Ground-state bootstrap of three coupled Kerr oscillators with three-photon driving

Bosonic modes a, b and c have, with no cut-off on the number of quanta,
  H = a†²a² + a†a − 0.5(a†³ + a³) + b†²b² + b†b − 0.5(b†³ + b³) + c†²c² + c†c − 0.5(c†³ + c³) + 2(a†b + b†a) + 2(b†c + c†b).
Bound its lowest eigenvalue E₀ on both sides.

Bounds, including derived ones, are rounded outwards (lower ones down, upper ones up). Widths and growth factors come from the printed numbers.

H conserves a†a + b†b + c†c modulo 3. Means are taken in a ground state, averaged over all phase rotations that fix H, (a, c) → (c, a) and complex conjugation, so they are real. The equations of motion are
  [a, H] = 2a†a² − 1.5a†² + a + 2b
  [b, H] = 2b†b² − 1.5b†² + 2a + b + 2c
  [c, H] = 2c†c² − 1.5c†² + 2b + c
Stationarity, ⟨[O, H]⟩ = 0, gives
  O = a†b: −2⟨a†b†a²⟩ + 2⟨b†²ab⟩ + 1.5⟨a²b⟩ − 1.5⟨ab²⟩ + 2⟨a†a⟩ + 2⟨c†a⟩ − 2⟨b†b⟩ = 0
  O = a³: 6⟨a†a⁴⟩ − 4.5⟨a†²a²⟩ + 9⟨a³⟩ + 6⟨a²b⟩ − 9⟨a†a⟩ − 3 = 0
  O = b³: 6⟨b†b⁴⟩ − 4.5⟨b†²b²⟩ + 6⟨ab²⟩ + 9⟨b³⟩ + 6⟨b²c⟩ − 9⟨b†b⟩ − 3 = 0
  O = c³: 6⟨c†c⁴⟩ − 4.5⟨c†²c²⟩ + 6⟨bc²⟩ + 9⟨c³⟩ − 9⟨c†c⟩ − 3 = 0
  O = c†b: 2⟨b†c†b²⟩ − 2⟨c†²bc⟩ − 1.5⟨b²c⟩ + 1.5⟨bc²⟩ + 2⟨c†a⟩ − 2⟨b†b⟩ + 2⟨c†c⟩ = 0
No operator lowers the ground energy, so ⟨O†[H, O]⟩ ≥ 0:
  O = a: −2⟨a†²a²⟩ + 1.5⟨a³⟩ − ⟨a†a⟩ − 2⟨b†a⟩ ≥ 0
  O = a†: 2⟨a†²a²⟩ − 1.5⟨a³⟩ + 5⟨a†a⟩ + 2⟨b†a⟩ + 1 ≥ 0
  O = b: −2⟨b†²b²⟩ + 1.5⟨b³⟩ − 2⟨b†a⟩ − ⟨b†b⟩ − 2⟨c†b⟩ ≥ 0
  O = b†: 2⟨b†²b²⟩ − 1.5⟨b³⟩ + 2⟨b†a⟩ + 5⟨b†b⟩ + 2⟨c†b⟩ + 1 ≥ 0
  O = a†a: 4.5⟨a³⟩ − 2⟨b†a⟩ ≥ 0
  O = a†b: 2⟨a†²b†a²b⟩ − 2⟨a†b†²ab²⟩ − 1.5⟨b†a³b⟩ + 1.5⟨a†ab³⟩ − 2⟨a†b†a²⟩ + 4⟨a†b†ab⟩ − 2⟨a†c†ab⟩ + 2⟨b†²ab⟩ − 2⟨b†²b²⟩ + 1.5⟨b³⟩ − 2⟨b†a⟩ − 2⟨c†b⟩ ≥ 0

By themselves, squares O†O with O above degree 2 add nothing, since their leading terms can't cancel. They count in the rows that impose both ⟨O†O⟩ ≥ 0 and ⟨O†[H, O]⟩ ≥ 0. The table has the least and greatest ⟨H⟩ that the constraints allow, for all O up to a degree, from exactly checked semidefinite duals. The width between them is relative to 1.94, the best upper bound's gain over the best coherent state, whose energy is about −3.504.

constraints | free moments | lower | upper | width | seconds
squares only | 23 | −7.30 | none | — | 0.06
both, degree 2 | 46 | −7.30 | −0.96 | 3.3 | 0.1
both, degree 3 | 171 | −5.62 | −2.59 | 1.6 | 3

A trial state with 18 oscillator states a mode gives E₀ ≤ −5.44. With constraints left out at degree 3, each bound's distance from the opposite end of the best interval, [−5.62, −5.44], grows by the factor in brackets:

restriction | lower | upper
O above degree 2 only annihilates | −6.29 (×4.7) | −1.19 (×1.5)
O above degree 2 has at most one creation operator | −5.90 (×2.6) | −1.26 (×1.4)
no O above degree 2 mixes modes | −6.06 (×3.4) | −1.30 (×1.4)
⟨O†[H, O]⟩ ≥ 0 only to degree 2, stationarity kept | −5.65 (×1.2) | −1.29 (×1.4)
⟨O†O⟩ only to degree 2 | −7.30 (×10) | −1.43 (×1.4)

With ⟨H⟩ at most the trial state's energy, the constraints bound other means, beside uncertified values.

mean of | certified at degree 3 | an optimum with squares only
a†a | [1.06, 1.48] | 1.53
b†b | [1.55, 2.04] | 2.17
a†²a² | [0.85, 1.74] | 1.72
a†b + b†a | [−3.10, −2.36] | −3.24
a†b†ab | [1.4, 2.6] | 3.57

The best coherent state, rounded to a = 1 − 0.3i, b = −0.9 + 0.8i and c = 1 − 0.3i, gives E₀ ≤ −3.470. The ratio ⟨a†²a²⟩/⟨a†a⟩² is in [0.3, 1.6], which doesn't decide between bunching and antibunching.